Free energy of the Blume–Capel model on a two-dimensional net with coordination 5

The infinite net has sites A, B, C and D in each cell (x,y). The bonds are A–B, A–C, A–D, A–D(−1,0), A–D(0,−1), B–C, B–C(1,0), B–C(1,−1), B–D, C–D and their translates, where a bare letter means cell 0. Each site has a spin σ = +1, 0 or −1. The Boltzmann weight has a factor (4/3)^(σᵢσⱼ) for each bond and 5^(σᵢ²) for each site. Z sums these weights on a box of N sites with free boundaries. Bound p = lim (ln Z)/N, which is −βf per site.

Bounds are rounded outwards (lower ones down, upper ones up). Gaps and percentages come from the printed numbers.

Give the states +, 0, − independent probabilities (21/25, 3/50, 1/10) on every site. By Gibbs–Bogoliubov, p is at least any state's entropy plus its mean log weight, here 0.5455 + 1.3690 ln(4/3) + (47/50) ln 5, so p ≥ 2.4522.

Order the sites by y, then x, then letter, and write the weight as a product of one factor W per site, which depends on that site and on a few earlier ones, its shield. Summing over the last site turns its W into a number R(shield), and so on backwards, so each site multiplies Z by between min R and max R. Moving a positive factor from some sites in one W to their translates in another leaves p unchanged, and can make R more even. Each site is numbered 0, and its shield 1, 2, … is the first k of its list, but always includes those before the semicolon, with which it interacts.
A: D(−1,0), D(0,−1); C(1,−1), B(−1,0), D(1,−1), C(2,−1), D(2,−1)
B: A, C(1,−1); B(−1,0), D(1,−1), C(2,−1), D(2,−1), D(−1,0)
C: B, A, B(−1,0); D(−1,0), D(1,−1), C(−1,0), C(2,−1)
D: C, B, A; D(1,−1), C(2,−1), D(2,−1), D(−1,0)
Shield states are listed up to reversing all spins.

With nothing moved, only the sites that interact with site 0 matter.
A: W = (4/3)^(σ₀σ₁ + σ₀σ₂) · 5^(σ₀²), so R(++) = 80/9 + 1 + 45/16 = 1829/144, R(+0) = R(0+) = 20/3 + 1 + 15/4 = 137/12, R(+−) = R(00) = 2×5 + 1 = 11.
B: W = (4/3)^(σ₀σ₁ + σ₀σ₂) · 5^(σ₀²), so R(++) = 80/9 + 1 + 45/16 = 1829/144, R(+0) = R(0+) = 20/3 + 1 + 15/4 = 137/12, R(+−) = R(00) = 2×5 + 1 = 11.
C: W = (4/3)^(σ₀σ₁ + σ₀σ₂ + σ₀σ₃) · 5^(σ₀²), so R(+++) = 11.85 + 1 + 2.11 = 14.96, R(++0) = R(+0+) = R(0++) = 8.89 + 1 + 2.81 = 12.70, R(+0−) = R(+−0) = R(0+−) = R(000) = 2×5.00 + 1 = 11.00, and otherwise R = 11.42.
D: W = (4/3)^(σ₀σ₁ + σ₀σ₂ + σ₀σ₃) · 5^(σ₀²), so R(+++) = 11.85 + 1 + 2.11 = 14.96, R(++0) = R(+0+) = R(0++) = 8.89 + 1 + 2.81 = 12.70, R(+0−) = R(+−0) = R(0+−) = R(000) = 2×5.00 + 1 = 11.00, and otherwise R = 11.42.
Hence, rounding outwards, 11 × 11 × 11.00 × 11.00 ≤ e^(4p) ≤ 1829/144 × 1829/144 × 14.97 × 14.97, and 2.397 ≤ p ≤ 2.624.

At k = 2, move factors from 3 of D to 0 of A; 2 of D to 0 of B; 1,2 of C to 0,1 of B; 2,3 of D to 0,1 of B; 1,2 of D to 0,1 of C and 1,3 of D to 0,2 of C.
A: W = (4/3)^(σ₀σ₁ + σ₀σ₂) · 5^(σ₀²) · (20/19)^(σ₀²), so R(++) = 1600/171 + 1 + 225/76 = 9109/684, R(+0) = R(0+) = 400/57 + 1 + 75/19 = 682/57, R(+−) = R(00) = 2×100/19 + 1 = 219/19.
B: W = (4/3)^(σ₀σ₁ + σ₀σ₂) · 5^(σ₀²) · (21/20)^(σ₀²) · (12/11)^(2σ₀σ₁), so R(++) = 11.11 + 1 + 2.48 = 14.59, R(+0) = 8.33 + 1 + 3.31 = 12.64, R(+−) = 6.25 + 1 + 4.41 = 11.66, R(0+) = 7.00 + 1 + 3.94 = 11.94, R(00) = 2×5.25 + 1 = 11.50.
C: W = (4/3)^(σ₀σ₁ + σ₀σ₂ + σ₀σ₃) · 5^(σ₀²) · (11/12)^(σ₁σ₂) · (14/13)^(σ₀σ₁) · (15/14)^(σ₀σ₂), so R(+++) = 12.536 + 0.917 + 1.676 ≈ 15.13, R(++0) = 12.55, R(++−) = 7.05 + 0.92 + 2.98 = 10.95, R(+0+) = 13.18, R(+00) = 11.66, R(+0−) = 11.03, R(+−+) = 12.47, R(+−0) = 12.00, R(+−−) = 12.44, R(0++) = 13.15, R(0+0) = 11.64, R(0+−) = 11.02, R(00+) = 11.42, R(000) = 11.00.
D: W = (4/3)^(σ₀σ₁ + σ₀σ₂ + σ₀σ₃) · 5^(σ₀²) · (19/20)^(σ₃²) · (20/21)^(σ₂²) · (11/12)^(σ₂σ₃) · (13/14)^(σ₁σ₂) · (14/15)^(σ₁σ₃), so R(+++) = 10.75, R(++0) = 11.23, R(++−) = 11.21, R(+0+) = 11.26, R(+00) = 6.67 + 1 + 3.75 = 11.42, R(+0−) = 11.20, R(+−+) = 11.33, R(+−0) = 11.28, R(+−−) = 10.93, R(0++) = 7.37 + 0.83 + 2.33 = 10.53, R(0+0) = 10.87, R(0+−) = 10.86, R(00+) = 10.85, R(000) = 11.00.
Hence, rounding outwards, 219/19 × 11.50 × 10.94 × 10.53 ≤ e^(4p) ≤ 9109/684 × 14.59 × 15.13 × 11.42, and 2.408 ≤ p ≤ 2.606.

Next, arbitrary moved factors are optimized for each side separately, the lower one by a local search. The upper bound is then the Markov entropy decomposition, which replaces the entropy per site by that of a site given its shield. Gaps are relative to Δ = p − 2.1716, the gain over uniformly random states, which is 0.339 at the midpoint of the best bounds.
k | shield states | p ≥ | p ≤ | gap/Δ | time
2 | 38 | 2.477 | 2.575 | 29% | 0.2 s
3 | 56 | 2.481 | 2.559 | 23% | 0.3 s
4 | 164 | 2.492 | 2.530 | 11% | 0.4 s
5 | 488 | 2.498 | 2.521 | 6.8% | 2 s
6 | 1,460 | 2.502 | 2.519 | 5.0% | 8 s
7 | 4,376 | 2.5055 | 2.5148 | 2.7% | 36 s

The Bethe approximation, 2.4848, lies 6.1% of Δ below the best lower bound. At k = 5, the upper bound is 2.624 with nothing moved, 2.609 with one-site factors, 2.522 with pairs and 2.521 with triples, as with all factors.

The local distribution that attains the k = 7 upper bound has, uncertified, ⟨σᵢσⱼ⟩ = 0.408 and ⟨σᵢ²⟩ = 0.933, against 0.548 and 0.940 in the product state. With the weight 5^(σᵢ²) changed to w^(σᵢ²), the bounds on p are these.
w | product state ≥ | k = 5 ≥ | k = 5 ≤
2 | 1.625 | 1.687 | 1.702
3 | 1.980 | 2.035 | 2.054
4 | 2.243 | 2.293 | 2.315
5 | 2.452 | 2.498 | 2.521
6 | 2.624 | 2.668 | 2.693
8 | 2.900 | 2.941 | 2.966
15 | 3.512 | 3.547 | 3.576